⁷²Ni in the p3/2–f5/2–p1/2–g9/2 shell model with a Gaussian force, spin 2

⁷²Ni is modelled as 16 neutrons outside an inert ⁵⁶Ni core, in the finite basis of the orbits 1p3/2, 0f5/2, 1p1/2 and 0g9/2 at ε = 0, 0.8, 1.1 and 3.5 MeV. They interact only through the force v exp(−r₁₂²/b²), for oscillator orbitals of length b, with v = −30 MeV in spin singlets and 0 MeV in triplets. Bound E, the lowest of the 561 levels with spin I = 2 and either parity.

After allowing for any numerical error, bounds are rounded outwards (lower ones down, upper ones up). Gaps come from the printed numbers.

Some diagonal elements of the interaction V, in MeV:
f5/2–f5/2, J = 0, 2, 4: −1.48, −0.60, −0.25
f5/2–p1/2, J = 2, 3: −0.71, −0.10
f5/2–g9/2, J = 2…7: −0.03, −0.15, −0.03, −0.38, −0.03, −1.42
p1/2–p1/2, J = 0: −0.92
p1/2–g9/2, J = 4, 5: −0.05, −0.56
g9/2–g9/2, J = 0, 2, 4, 6, 8: −1.67, −0.81, −0.41, −0.25, −0.19
Between J = 0 pairs in p3/2, f5/2, p1/2, g9/2, V ≈ [−1.84, −0.57, −1.30, −0.69; −0.57, −1.48, −0.40, −1.39; −1.30, −0.40, −0.92, −0.49; −0.69, −1.39, −0.49, −1.67].

Average over all determinants of (p3/2)⁴ (f5/2)⁶ (p1/2)² (g9/2)⁴. Pair counts times means of the unrounded V are 6·(−0.79455) for p3/2–p3/2, 24·(−0.38728) for p3/2–f5/2, 8·(−0.73089) for p3/2–p1/2, 16·(−0.30471) for p3/2–g9/2, 15·(−0.45048) for f5/2–f5/2, 12·(−0.35520) for f5/2–p1/2, 24·(−0.45778) for f5/2–g9/2, 1·(−0.92186) for p1/2–p1/2, 8·(−0.33283) for p1/2–g9/2 and 6·(−0.35157) for g9/2–g9/2. With Σε = 21, this centroid, taken without regard to spin, is −31.48.

H is the sum over 120 pairs of V + (ε₁ + ε₂)/15, whose lowest eigenvalues are at least −3.787 (J = 0⁺), −2.140 (J = 2⁺), −1.620 (J = 0⁺), −1.136 (J = 7⁻), −0.959 (J = 4⁺), −0.952 (J = 2⁺) and −0.827 (J = 5⁻). So E ≥ 120·(−3.787) ≥ −454.44. By Yang's bound one pair state holds at most 16·8/(2·22) = 32/11 pairs, so filling the multiplets gives E ≥ (32/11)·(−3.787) + (160/11)·(−2.140) + (32/11)·(−1.620) + (480/11)·(−1.136) + (288/11)·(−0.959) + (160/11)·(−0.952) + (168/11)·(−0.827) ≥ −148.02.

Minimizing ⟨H⟩ over two-body density matrices that obey necessary conditions gives a lower bound. Coupled to good angular momentum, the matrix has 65 entries, with ⟨I²⟩ = 6 (which fixes the spin only on average). D, Q and G require ⟨O†O⟩ ≥ 0 for O = aa, a†a† and a†a, and T1 and T2 require ⟨O†O + OO†⟩ ≥ 0 for a†a†a† and a†a†a, in blocks labelled by the rank and parity of O. Where a row's optimum clearly violates a block not yet imposed, one is named.
conditions | blocks, largest size | E ≥ | gap | violated eigenvalue | time
D | 13, 6 | −345.76 | 18833% | G(1⁺): −24 | 30 ms
DQ | 26, 6 | −55.35 | 1338% | G(1⁺): −1.4 | 50 ms
DG | 29, 9 | −34.86 | 104% | Q(0⁺): −0.17 | 90 ms
DQG | 42, 9 | −34.39 | 75% | T2(3/2⁺): −0.18 | 0.1 s
+T1 | 63, 16 | −34.38 | 75% | T2(3/2⁺): −0.074 | 0.2 s
+T2 | 88, 50 | −34.24 | 66% | – | 1 s
From above, diagonalization in the better parity sector (2,846 states, 0.4 s) gives −33.14. So −34.24 ≤ E ≤ −33.14 MeV, with the lower bound from the +T2 row, whose own certificate isn't printed. Gaps to that upper bound are shares of 1.66 MeV, the trial state's gain below the centroid.

In the trial state, the DQG certificate's squares make up its gap of 1.25 MeV (G 93%, Q 6%, D 1%). Of its 16 G blocks, these matter most. Listed, from unrounded values, are the lowest eigenvalue at the DQ optimum, the MeV lost if the block is dropped, its squares' value in the trial state, and the main transitions in its leading square.
block | eigenvalue | loss | value | transitions
(1⁺) | −1.35 | 0.53 | 0.04 | 27% p3/2→p3/2, 23% f5/2→f5/2, 21% f5/2→p3/2
(2⁻) | −0.94 | 0.46 | 0.07 | 95% g9/2→f5/2, 5% f5/2→g9/2
(3⁺) | −0.98 | 0.14 | 0.32 | 32% f5/2→f5/2, 28% f5/2→p1/2, 14% f5/2→p3/2
(4⁻) | −0.73 | 0.079 | 0.05 | 44% g9/2→p1/2, 28% g9/2→p3/2, 25% g9/2→f5/2
(3⁻) | −0.62 | 0.075 | 0.05 | 51% g9/2→p3/2, 45% g9/2→f5/2
(5⁻) | −0.73 | 0.018 | 0.03 | 47% g9/2→f5/2, 32% g9/2→p1/2, 17% g9/2→p3/2
(2⁺) | −1.15 | 0.016 | 0.01 | 28% f5/2→p3/2, 23% p1/2→p3/2, 17% p3/2→p1/2
(5⁺) | −0.37 | 0.0056 | 0.59 | 94% g9/2→g9/2, 6% f5/2→f5/2

The orbits' occupations (uncertified), and the number of pairs in the fullest J = 0 state:
optimum | p3/2 | f5/2 | p1/2 | g9/2 | pairs
DQ | 3.02 | 4.04 | 1.32 | 7.62 | 9.61
DQG | 3.95 | 5.82 | 1.97 | 4.27 | 1.82
+T1 | 3.95 | 5.82 | 1.97 | 4.27 | 1.82
+T2 | 3.96 | 5.83 | 1.97 | 4.25 | 1.80
diagonalization | 3.98 | 5.89 | 1.98 | 4.15 | 1.11

With ⟨H⟩ ≤ −33.14 added, the last rung proves that the lowest state has, on average, 3.53 to 4.00 nucleons in p3/2, 5.07 to 6.00 in f5/2, 1.52 to 2.00 in p1/2 and 3.99 to 5.10 in g9/2.